Magnetization steps of spins 1 on a 4×4 grid

All 16 sites have spin s = 1. H = Σ J Sᵢ·Sⱼ over 24 bonds:
J = 1 on 1–2, 1–5, 2–3, 2–6, 3–4, 3–7, 4–8, 5–6, 5–9, 6–7, 6–10, 7–8, 7–11, 8–12, 9–10, 9–13, 10–11, 10–14, 11–12, 11–15, 12–16, 13–14, 14–15, 15–16
Bound the lowest energy E(S) of each total spin. With M the total Sᶻ, which M are provably the ground state's in H − hM?

Bounds on E(S) are rounded outwards (lower ones down, upper ones up), and the largest ε is rounded up. Gaps, steps and percentages come from the printed numbers.

The polarized state has E(16) = 24×1 = 24. A magnon Σ uᵢS⁻ᵢ lowers this by ε if εuᵢ = Σⱼ J sⱼ(uᵢ − uⱼ). Here Σⱼ J sⱼ is 2 on {1,4,13,16}, 3 on {2,3,5,8,9,12,14,15} and 4 on {6,7,10,11}, which leads to ε(ε − 2)²(ε − 4)³(ε² − 4ε + 2)²(ε² − 8ε + 8)(ε² − 8ε + 14)² = 0. The largest ε is the top root of ε² − 8ε + 8, just under 6.8285. With each spin split into 2s spins 1/2, magnons are bosons whose hard cores and SᶻSᶻ repulsion (J > 0) only raise the energy, so E(16 − k) ≥ 24 − 6.8285k, and ε is the saturation field.

For S = 14, split H − 6.5M into solvable pieces and their symmetry images, whose minima add up to a lower bound. S(A) sums the spins on the sites A, and a ⊗ b → c gives the sizes of two spins and of their sum. M′ is a piece's own M:
  0.5 S₂·S(1,3) − 1.5M′ is least at 1 ⊗ 2 → 2: 0.5×(−1) − 1.5×2 = −3.5 [8 images]
  0.5 S₆·S(2,5) − 1.5M′ is least at 1 ⊗ 2 → 2: 0.5×(−1) − 1.5×2 = −3.5; likewise S₇·S(3,8), S₁₀·S(9,14) and S₁₁·S(12,15)
  0.5 S(1,6)·S(2,5) − 2M′ is least at 2 ⊗ 2 → 3: 0.5×0 − 2×3 = −6; likewise S(3,8)·S(4,7), S(9,14)·S(10,13) and S(11,16)·S(12,15)
  S(6,11)·S(7,10) − 3M′ is least at 2 ⊗ 2 → 2: −3 − 3×2 = −9
Bonds in several pieces get their full J: 2×0.5 = 1 on 1–2, 2–3, 2–6 (and bonds equivalent by symmetry). The pieces' fields total 2 + 2×1.5 = 5 on 1, 4, 13, 16; 2 + 3×1.5 = 6.5 on 2, 3, 5, 8, 9, 12, 14, 15; 3 + 2 + 1.5 = 6.5 on 6, 7, 10, 11. The field missing on single spins costs at most 4×1.5×1 = 6. The sum is −8×3.5 − 4×3.5 − 4×6 − 9 − 6 = −81, so at M = S, E(S) ≥ −81 + 6.5S.

A moment bound minimizes ⟨H⟩ requiring only ⟨O†O⟩ ≥ 0 for spin polynomials O of a given degree, and that S² acts as S(S+1) in the moments used. From degree 2 it also uses two facts about a sector's lowest state: ⟨[H, Sᵢ·Sⱼ×Sₖ]⟩ = 0, and ⟨[O, [H, O]]⟩ ≥ 0 for O = Σ c Sᵢ·Sⱼ. At S = 14 the sizes are 21 (<0.1 s) and 997 (4 s) moments. Certified bounds on E(S), with the pieces retuned for each S:
S | multiplets | magnons ≥ | pieces ≥ | degree 1 ≥ | degree 2 ≥ | trial ≤
15 | 15 | 17.171 | 17.000 | −5.389 | 16.997 | 17.172
14 | 120 | 10.343 | 10.000 | −10.905 | 10.694 | 11.008
13 | 664 | 3.514 | 3.500 | −16.010 | 4.983 | 5.416
12 | 2820 | −3.314 | −2.334 | −20.713 | −0.216 | 0.305
11 | 9708 | −10.143 | −7.667 | −25.022 | −4.952 | −4.375
10 | 28,000 | −16.971 | −12.000 | −28.944 | −9.255 | −8.649
9 | 69,120 | −23.800 | −16.000 | −32.485 | −13.144 | −12.529
8 | 148,122 | −30.628 | −20.000 | −35.649 | −16.628 | −16.020
7 | 278,070 | −37.457 | −24.000 | −38.440 | −19.712 | −19.126
6 | 459,576 | −44.285 | −27.500 | −40.865 | −22.400 | −21.848
5 | 669,240 | −51.114 | −30.000 | −42.927 | −24.693 | −24.184
4 | 854,880 | −57.942 | −31.500 | −44.633 | −26.592 | −26.136
3 | 945,504 | −64.771 | −32.000 | −45.988 | −28.099 | −27.704
2 | 877,320 | −71.599 | −32.000 | −46.997 | −29.215 | −28.889
1 | 625,992 | −78.428 | −32.000 | −47.667 | −29.942 | −29.688
0 | 227,475 | −85.256 | −32.000 | −48.001 | −30.291 | −30.091

Relative to the spectrum's width, about 24 + 30.091 = 54.091, the worst gaps to the trial energies are 102% for magnons (at S = 0), 11% for pieces (at S = 5), 42% for degree 1 (at S = 15) and 1.1% for degree 2 (at S = 9).

M = S is lowest wherever its trial energy − hS is below the lower bound − hS′ of every other spin S′. That proves these steps below saturation:
  M = 0 between h = 0 and −29.942 + 30.091 = 0.149
  M = 14 between h = 11.008 − 4.983 = 6.025 and 17.171 − 11.008 = 6.163
  M = 15 between h = 17.172 − 10.694 = 6.478 and 24 − 17.172 = 6.828
The widest of these, at 15/16 of the full M, spans 5.1% of the saturation field. The table leaves M = 1, 2, 3, 4, 5, 6, 7, 8, 9, 10, 11, 12 and 13 undecided. The graph is bipartite, so Lieb–Mattis gives S = 0 at h = 0 without any numerics.